Bottom of the lowest band, from local energies, in a rectangular lattice with plane group p2mg

A particle in the infinite continuum has H = −∇² + V, where

V = 0.8 C₁ − C₂ − C₃
C₁ = cos y
C₂ = sin x sin y
C₃ = cos 2y

The coordinates are the phases bᵢ·r of the cell's reciprocal basis, so ∇² = ∂x² + 1.5∂y², with energies in units of ħ²b₁²/2m. Reciprocal vectors G = (h, j) have integer entries, and |G|² = h² + 1.5j². Bound the least energy E₀, which is measured from V's mean.

Bounds are rounded outwards (lower ones down, upper ones up). Percentages come from the printed numbers.

Term by term V ≥ −(0.8×1 + 1×1 + 1×1) = −2.8, and subdividing the cell proves V ≥ v = −1.91. To improve on E₀ ≥ −1.91, write H = (∇ + ∇S)†·(∇ + ∇S) + ε, with S real and periodic. Here ε = V + ∇²S − |∇S|² is the local energy of exp(−S). The first term is nonnegative and annihilates exp(−S), so min ε ≤ E₀ ≤ max ε (Barta).

Build S from C₁, C₂ and C₃. Each symmetrized wave C below has −∇²C = tC, so its coefficient in ∇Cᵢ·∇Cⱼ is that in CᵢCⱼ times (tᵢ + tⱼ − t)/2.

wave | t | size at most
C₁ | 1.5 | 1
C₂ | 2.5 | 1
C₃ | 6 | 1
C₄ = cos 2x | 4 | 1
C₅ = sin x sin 2y | 7 | 1
C₆ = cos 2x cos 2y | 10 | 1
C₇ = cos 3y | 13.5 | 1
C₈ = sin x sin 3y | 14.5 | 1
C₉ = cos 4y | 24 | 1

C₁² = 1/2 + (1/2) C₃, so |∇C₁|² = 3/4 − (3/4) C₃
C₁C₂ = (1/2) C₅, so ∇C₁·∇C₂ = −(3/4) C₅
C₁C₃ = (1/2) C₁ + (1/2) C₇, so ∇C₁·∇C₃ = (3/2) C₁ − (3/2) C₇
C₂² = 1/4 − (1/4) C₄ − (1/4) C₃ + (1/4) C₆, so |∇C₂|² = 5/8 − (1/8) C₄ + (1/8) C₃ − (5/8) C₆
C₂C₃ = −(1/2) C₂ + (1/2) C₈, so ∇C₂·∇C₃ = −(3/2) C₂ − (3/2) C₈
C₃² = 1/2 + (1/2) C₉, so |∇C₃|² = 3 − 3 C₉

For S = s₁C₁ + s₂C₂ + s₃C₃, ε has mean −0.75 s₁² − 0.625 s₂² − 3 s₃², and its terms include C₁ times 0.8 − 1.5 s₁ − 3 s₁s₃, C₂ times −1 − 2.5 s₂ + 3 s₂s₃ and C₃ times −1 − 6 s₃ + 0.75 s₁² − 0.125 s₂².

The coefficients 8/15, −0.4 and −1/6 would make ∇²S cancel V. Tuned for a term-by-term estimate, S = −0.33 C₂ − 0.17 C₃ gives
ε = −0.1547625 + 0.8 C₁ − 0.0067 C₂ + 0.0063875 C₃ + 0.0136125 C₄ + 0.0680625 C₆ + 0.1683 C₈ + 0.0867 C₉.
The waves add up to at most 1.1498 in size, so E₀ ≥ −1.305.

Tuned for the true minimum, S = 0.52 C₁ − 0.22 C₂ − 0.094 C₃ gives
ε = −0.259558 + 0.16664 C₁ − 0.38796 C₂ − 0.23925 C₃ + 0.00605 C₄ − 0.1716 C₅ + 0.03025 C₆ − 0.14664 C₇ + 0.06204 C₈ + 0.026508 C₉.
Subdivision proves −0.585 ≤ ε ≤ 0.64 everywhere.

Since min ε is concave in S, it can be maximized numerically, and then proved by subdivision. The listed waves join S in order of their terms' sizes in the last ε above. The shortfall is measured from the upper end of −0.417722 ≤ E₀ ≤ −0.417721, which Ritz's method and a Schur complement give in 464 fully symmetric functions (the ground state is positive, so it has that symmetry).

waves in S | rounded coefficients of C₁, C₂, C₃ | E₀ ≥ | relative shortfall | time
C₁, C₂ and C₃ | 0.52, −0.22, −0.094 | −0.580 | 39% | 19 ms
+ C₅, C₇ | 0.61, −0.30, −0.11 | −0.466 | 12% | 36 ms
+ C₄, C₆, C₈, C₉ | 0.62, −0.30, −0.11 | −0.437 | 4.6% | 92 ms
+ 9 more from the previous row's ε | 0.64, −0.32, −0.11 | −0.4208 | 0.74% | 0.2 s
+ 18 more from the previous row's ε | 0.65, −0.32, −0.11 | −0.41795 | 0.055% | 1.5 s

The dual of the first row minimizes the energy over densities subject only to the uncertainty relation ⟨−∇²⟩ ≥ (9/16) ⟨C₁⟩²/⟨3/4 − (3/4) C₃⟩ and those for other mixtures of C₁, C₂ and C₃. These means are uncertified:

mean of | relaxed density | ground state
C₁ | −0.51 | −0.57
C₂ | 0.18 | 0.11
C₃ | 0.33 | 0.23
−∇² | 0.34 | 0.38

Second-order perturbation theory gives −0.8²×(1/2)/1.5 − 1²×(1/4)/2.5 − 1²×(1/2)/6 ≈ −0.3967, which is provably too high, by about 5.0% of |E₀|.